Casimir bounds for Cr₄Ni₂ as a face-sharing double cubane

Sites 1, 2 are Ni²⁺ (s = 1); sites 3, 4, 5, 6 are Cr³⁺ (s = 3/2). H = Σ J Sᵢ·Sⱼ over 11 bonds (model values, cm⁻¹):
J = 16 on 1–3, 1–4, 1–5, 1–6, 2–3, 2–4, 2–5, 2–6, 3–4, 5–6
J = −8 on 1–2
Bound E₀, the lowest of its 2304 energies, by splitting H into solvable pieces.

Bounds are rounded outwards (lower ones down, upper ones up). Gaps, the slack and its shares come from the printed numbers.

If H is a sum of pieces, E₀ is at least the sum of their lowest eigenvalues. S(A) sums the spins on the sites A, so S(A)² = Σ s(s+1) + 2Σ Sᵢ·Sⱼ. Two such spins of sizes a and b, coupled to c (written a ⊗ b → c), have S(A)·S(B) = [c(c+1) − a(a+1) − b(b+1)]/2. Images are under the 16 symmetries generated by (5 6), (3 4), (3 5)(4 6) and (1 2).

Minimizing each bond, E₀ ≥ −8×1×1 − 8×16×1×(3/2 + 1) − 2×16×(3/2)×(3/2 + 1) = −448. That would need S₁·S(3,4,5,6) = −4×2.5 = −10, below its minimum −7.

A star is a site with some of its neighbours. A linear program shares the couplings among stars:
  8 S₁·S(3,4,5,6) ≥ −8×1×(6 + 1) = −56; likewise S₂·S(3,4,5,6)
  8 S₃·S(1,2,4) ≥ −8×(3/2)×(7/2 + 1) = −54; likewise S₄·S(1,2,3), S₅·S(1,2,6) and S₆·S(1,2,5)
  −8 S₁·S₂ ≥ −8×1×1 = −8
Pairs in several pieces get their full J: 2×8 = 16 on 1–3, 3–4 (and pairs equivalent by symmetry). So E₀ ≥ −2×56 − 4×54 − 8 = −336. No weights do better: ⟨Sᵢ·Sⱼ⟩ = 1 on 1–2; −1.75 on 1–3, 1–4, 1–5, 1–6, 2–3, 2–4, 2–5, 2–6; −3.25 on 3–4, 5–6 obeys all such inequalities at this energy. But it makes S(1,2,3,4)² = 11.5 + 2×(1 − 4×1.75 − 3.25) = −7, below its minimum 0.

Adding triangles and tetrahedra:
  8 S(1,2,3,4)² ≥ 0; likewise S(1,2,5,6)²
  −40 S₁·S₂ ≥ −40×1×1 = −40
Pairs in several pieces get their full J: 2×16 − 40 = −8 on 1–2 (and pairs equivalent by symmetry). Subtract the squares' s(s+1) terms, 32×2 + 32×3.75 = 184. So E₀ ≥ −40 − 184 = −224. Bicliques such as S(1,2)·S(3,4,5,6) gain nothing.

S(A)², S(B)² and S(A)·S(B) commute, so mixed pieces are solvable too, bonded or not:
  16 S₁·S(3,4,5,6) + (16/7) S(3,4,5,6)² is least at 1 ⊗ 3 → 2: 16×(−4) + (16/7)×12 = −256/7 [2 images]
  −(64/7) S(3,4)·S(5,6) + (24/7) S(3,4)² + (24/7) S(5,6)² is least at 3 ⊗ 3 → 6: −(64/7)×9 + (24/7)×12 + (24/7)×12 = 0
  −8 S₁·S₂ ≥ −8×1×1 = −8
Pairs in several pieces get their full J: 48/7 + 2×32/7 = 16 on 3–4; 2×32/7 − 64/7 = 0 on 3–5 (and pairs equivalent by symmetry). Subtract the squares' s(s+1) terms, 32×(15/4) = 120. So E₀ ≥ −2×256/7 − 8 − 120 = −1408/7.

Any state's mean energy bounds E₀ from above. A collinear state with 3, 4, 5, 6 down frustrates 3–4, 5–6 and gives −8×24 − 8 + 2×36 = −128. In a coupled state Sᵢ acts as gᵢS(A) (projection theorem), with g = 1 at first. Joining A to B adds the energy K times the product S(A)·S(B), where K = Σ J gᵢgⱼ over the bonds between them:
  Align S(1,2) to 2: g = 1/2, inner bonds −8×1 = −8.
  S₅ with S₆, 3/2 ⊗ 3/2 → 1: product (2 − 3.75 − 3.75)/2 = −2.75, K = 16, energy −44; g scales by 1/2 and 1/2.
  S₃ with S₄, 3/2 ⊗ 3/2 → 1: product (2 − 3.75 − 3.75)/2 = −2.75, K = 16, energy −44; g scales by 1/2 and 1/2.
  S(3,4) with S(5,6), 1 ⊗ 1 → 2: product (6 − 2 − 2)/2 = 1, K = 0, energy 0; g scales by 1/2 and 1/2.
  S(1,2) with S(3,4,5,6), 2 ⊗ 2 → 0: product (0 − 6 − 6)/2 = −6, K = 8×16×(1/4)×(1/2) = 16, energy −96.
So E₀ ≤ −8 − 2×44 − 96 = −192, with S = 0.

method | certified E₀ | relative gap to −192.00
11 bonds | ≥ −448.00 | 133%
+ 68 stars | ≥ −336.00 | 75%
+ 10 triangles and tetrahedra | ≥ −224.00 | 17%
+ 15 bicliques | ≥ −224.00 | 17%
4 pieces as above | ≥ −201.15 | 4.8%
SDP, ⟨O†O⟩ ≥ 0 for O linear in the spins (4 moments, <0.1 s) | ≥ −264.01 | 38%
SDP, O quadratic (24 moments, <0.1 s) | ≥ −197.49 | 2.9%
collinear | ≤ −128.00 | 33%
coupled | ≤ −192.00 | 0
diagonalization (blocks ≤ 81, <0.1 s) | −192.0001 to −191.9999 | <0.001%

Uncertified ⟨Sᵢ·Sⱼ⟩, averaged over images, in one of the degenerate ground states (coupled state in brackets): 1.00 (1.00) on 1–2, −0.75 (−0.75) on 1–3, −2.75 (−2.75) on 3–4. The last split's slack, −192 + 201.15 = 9.15, divides among its pieces by how far their means in that state (from unrounded correlations) exceed their minima:
piece | mean | minimum | share with images
−(64/7) S(3,4)·S(5,6) + (24/7) S(3,4)² + (24/7) S(5,6)² | 4.57 | 0 | 50%
16 S₁·S(3,4,5,6) + (16/7) S(3,4,5,6)² | −34.29 | −256/7 | 50%
−8 S₁·S₂ | −8 | −8 | 0%